Rotational levels of ¹⁰⁷Ag²⁷Al up to J = 80

For the ¹Σ⁺ state of ¹⁰⁷Ag²⁷Al, let ρ = r/(2.497 Å) > 0 be the scaled bond length and z = 1 − 1/ρ. At rotational quantum number J, in cm⁻¹,

H_J = 0.1255(−d²/dρ² + J(J + 1)/ρ²) + V, V = 125000z² − 133000z³ − 35000z⁴ − 217000z⁵ + 3200000z⁶.

The constant B = 0.1255 belongs to the reduced mass 21.544 u. V was fitted to CCSD(T)/def2-TZVPP energies from 2.23 to 2.96 Å (rms error 0.7 cm⁻¹ about its unrounded minimum) and made to keep a single well outside that range; the rounded numbers define H_J.

Bound the lowest eigenvalue E(J) for J ≤ 80, and the rotational constant B₀ = 0.1255⟨1/ρ²⟩ of the J = 0 state. All claims are about this model, not about experiment.

Bounds, including the coefficients of linear ones, the range of B₀'s percentage change and any figure marked "at least", are rounded outwards (lower ones down, upper ones up). Gaps and percentages come from the printed numbers.

By Sturm's theorem V ≥ 98850(z − 0.00025)² − 0.03 for all z < 1. The right side is Kratzer's potential, 98850/ρ² − 197650.6/ρ + 98800.55. Its 1/ρ² term joins the centrifugal one, leaving a Coulomb problem at any J. With g = 98850/0.1255 = 787649.402 and n = ½ + √(g + (J + ½)²),

E(J) ≥ 98850·0.99975²·(1 − g/n²) − 0.03.

At J = 0, n = 887.996283 and E ≥ 111.2; at J = 80, n = 891.639525 and E ≥ 916.0. The curve 98900(z − 0.0004)² − 1, also under V and with its own g = 788047.809, gives a lower bound β on the next level when n is raised by 1.

Trial functions ρ^p exp(−bρ) have rational moments. For J = 0 take p = 997.8 and b = 996, so that (1995.6 − k)⟨zᵏ⁺¹⟩ = (3.6 − 2k)⟨zᵏ⟩ + k⟨zᵏ⁻¹⟩ and ⟨z⟩ = 0.00180, ⟨z²⟩ = 0.000502801, ⟨z³⟩ = 1.709×10⁻⁶, ⟨z⁴⟩ = 7.55×10⁻⁷, ⟨z⁵⟩ = 1.76×10⁻⁹ and ⟨z⁶⟩ = 1.89×10⁻⁹. The kinetic energy is 0.1255·996²/1994.6 = 62.4175 and ⟨V⟩ = 62.8501 − 0.2273 − 0.0264 − 0.0004 + 0.0060. The sum ε, rounded up below, is an upper bound, and with the variance σ² Temple's lower bound is ε − σ²/(β − ε).

J | Kratzer's bound | p | b | ε | σ² | β | Temple's bound
0 | 111.2 | 997.8 | 996 | 125.020 | 13.6 | 332.1 | 124.953
20 | 163.7 | 997.2 | 995 | 177.544 | 13.6 | 384.5 | 177.477
40 | 316.1 | 995.44 | 992 | 329.861 | 13.6 | 536.3 | 329.794
60 | 567.4 | 993.5 | 988 | 581.234 | 13.6 | 786.6 | 581.167
80 | 916.0 | 990.3 | 982 | 930.438 | 13.5 | 1134 | 930.370

At J = 80 the gap between the bounds, relative to the rotational energy 805.4, is 1.8% with Kratzer's curve (200 ms) and 0.0084% with Temple's (60 ms, given β). Mixing in the powers ρ^(p−2) to ρ^(p+2) gives [930.418688, 930.418714], or 3.2×10⁻⁶% (4 ms, given β, p and b), and with ρ^(p−4) to ρ^(p+4) the gap is 1.2×10⁻⁷% (7 ms). Those nine functions give 125.001502 ≤ E(0) ≤ 125.001503, 177.525390 ≤ E(20) ≤ 177.525391, 329.842600 ≤ E(40) ≤ 329.842601, 581.214804 ≤ E(60) ≤ 581.214805 and 930.418709 ≤ E(80) ≤ 930.418710.

H_J is linear in λ = J(J + 1), so E is a minimum of linear functions and concave in λ. It lies above the chord from λ = 0 to 6480, and below the line given by the J = 0 trial function, whose ⟨1/ρ²⟩ is 1992²/(1995.6·1994.6). For all 81 values of J at once,

125.001 + 0.124292λ ≤ E(J) ≤ 125.02 + 0.125111λ.

At J = 40 (λ = 1640) this reads 328.83988 ≤ E ≤ 330.20204. The chord loses 1.0 there, against 14 for Kratzer's curve.

B₀ is the slope at λ = 0, so it lies between the slopes of the chords on either side. The operator is just as well defined for the unphysical λ = ±¼. Thirteen functions give E ≥ 124.9702250065 at λ = −¼, E ≤ 125.0015024661 at 0 and E ≥ 125.0327799098 at ¼, so 0.125109774 ≤ B₀ ≤ 0.125109839. Zero-point motion thus changes the rotational constant of ¹⁰⁷Ag²⁷Al by −0.3110% to −0.3108%. Dunham's first-order estimate, with ω = 2√(0.1255·125000) and a₁ = −133000/125000 − 2, is B + 3B²(1 + a₁)/ω = 0.125110676, too high by at least 8.3×10⁻⁷.

Concavity also makes the rigid rotor E(0) + B₀λ an upper bound. Its certified excess, beside the usual centrifugal estimate (0.1255²/125000)λ², is:

J | excess | estimate
20 | [0.022216, 0.022246] | 0.0222268
40 | [0.33893, 0.33904] | 0.3388950
60 | [1.68846, 1.68871] | 1.687872
80 | [5.29412, 5.29456] | 5.29087

At J = 80 the estimate is too low by at least 0.0032.

Gaps and ratios use the printed bounds unless stated. Intermediate decimals and uncertified values are each rounded from full precision.